Ground-state phase diagram of the hard-core lattice gas on the centred rectangular lattice

The infinite centred rectangular lattice consists of the integer points (x, y) with x + y even, with metric R² = x² + 2y². Each site has an occupation n = 0 or 1, and H = Σ V nᵢnⱼ − Σ μ nᵢ, counting each pair once, with couplings labelled by symmetry class. No two particles may form a pair of class 1, 2, 3, 4, 5 or 6.

class | R² | example | pairs per site
1 | 3 | (0,0) to (1,1) | 2
2 | 4 | (0,0) to (2,0) | 1
3 | 8 | (0,0) to (0,2) | 1
4 | 11 | (0,0) to (3,1) | 2
5 | 12 | (0,0) to (2,2) | 2
6 | 16 | (0,0) to (4,0) | 1
8 | 24 | (0,0) to (4,2) | 2
9 | 27 | (0,0) to (3,3) | 2

Bound the ground-state energy per site, E₀, for all real V₈, V₉ and μ.

With spatial averages θ = ⟨n⟩ and P = ⟨nᵢnⱼ⟩, the energy per site is E = −μθ + 2V₈P₈ + 2V₉P₉. An inequality that holds in every state of a small cluster can be averaged over all the cluster's symmetry images. That makes it a linear constraint on these moments in any configuration, periodic or not. Below, a, b, c, … are the values on a cluster's sites, in order, and brackets give the classes of their pairs.

On the right triangle a (1,−1), b (0,0), c (4,2) [ab excluded; bc in class 8; ac in 9], the integer N = a+b−c has ⟨N⟩ = θ and ⟨N²⟩ = 3θ − 2P₈ − 2P₉, so N(N−1) ≥ 0 gives L₁ = θ − P₈ − P₉ ≥ 0.
On the 11-site cluster a (−1,−1), b (1,−1), c (3,−1), d (−2,0), e (0,0), f (2,0), g (−1,1), k (1,1), l (3,1), m (0,2), o (2,2), add these lines, whose means follow the arrows:
  c − (a + b + d + e + f + g + k + l + o) → −8θ
  2do + al − cg → 2P₈
  ao − 2cm → −P₉
  bo − co → 0, in a further class 7, with R² = 19
  dl − cd → 0, in a further class 9′, with R² = 27
Over 24 allowed states the least sum is −1, so L₂ = 1 − 8θ + 2P₈ − P₉ ≥ 0.
On the sites of L₂, add:
  a + c − (b + d + e + f + g + k + l + m) → −6θ
  −(al + cg) → −2P₈
  −cm − 2ao → −3P₉
  bm − am → 0, in class 7
  dl − cd → 0, in class 9′
Over 24 allowed states the least sum is −1, so L₃ = 1 − 6θ − 2P₈ − 3P₉ ≥ 0.

These, with the obvious P₈ ≥ 0 and P₉ ≥ 0, enclose a polytope with 5 vertices. As E is linear, its least value at a vertex bounds E₀ from below.

vertex | k with Lₖ = 0 | θ | P₈ | P₉ | E
I | 1 | 0 | 0 | 0 | 0
II | 2, 3 | 1/7 | 1/14 | 0 | (V₈ − μ)/7
III | 1, 3 | 1/8 | 1/8 | 0 | (2V₈ − μ)/8
IV | 2 | 1/8 | 0 | 0 | −μ/8
V | 1, 2, 3 | 1/9 | 0 | 1/9 | (2V₉ − μ)/9

Periodic structures realize these:
I: the empty lattice.
II: particles only where x + 2y ≡ 0 mod 7 (7-site cell).
III: particles only where x + 2y ≡ 0 mod 8 (8-site cell).
IV: particles only where 3x − y ≡ 0 mod 16 (8-site cell).
V: particles only at (0,0), with periods (3,3), (3,−3) (9-site cell).

As all 5 are realized, the bound is always exact. A realized vertex is a ground state wherever no adjacent vertex (in brackets) is lower:
I: 2V₈ ≥ μ (III), μ ≤ 0 (IV), 2V₉ ≥ μ (V).
II: 6V₈ + μ ≥ 0 (III), μ ≥ 8V₈ (IV), 14V₉ + 2μ ≥ 9V₈ (V).
III: μ ≥ 2V₈ (I), 6V₈ + μ ≤ 0 (II), 16V₉ + μ ≥ 18V₈ (V).
IV: μ ≥ 0 (I), 8V₈ ≥ μ (II), 16V₉ + μ ≥ 0 (V).
V: μ ≥ 2V₉ (I), 9V₈ ≥ 14V₉ + 2μ (II), 18V₈ ≥ 16V₉ + μ (III), 16V₉ + μ ≤ 0 (IV).

The last table starts from the box in which each moment has its own range, and admits the Lₖ by cluster size. It counts the region's vertices and those that a structure realizes. The searches whose results were kept took 0.2 s, with candidate clusters and inequalities already listed.

inequalities | vertices | realized | relative volume
none | 8 | 1 | 3020
up to 3 sites | 4 | 1 | 504
up to 11 sites | 5 | 5 | 1.00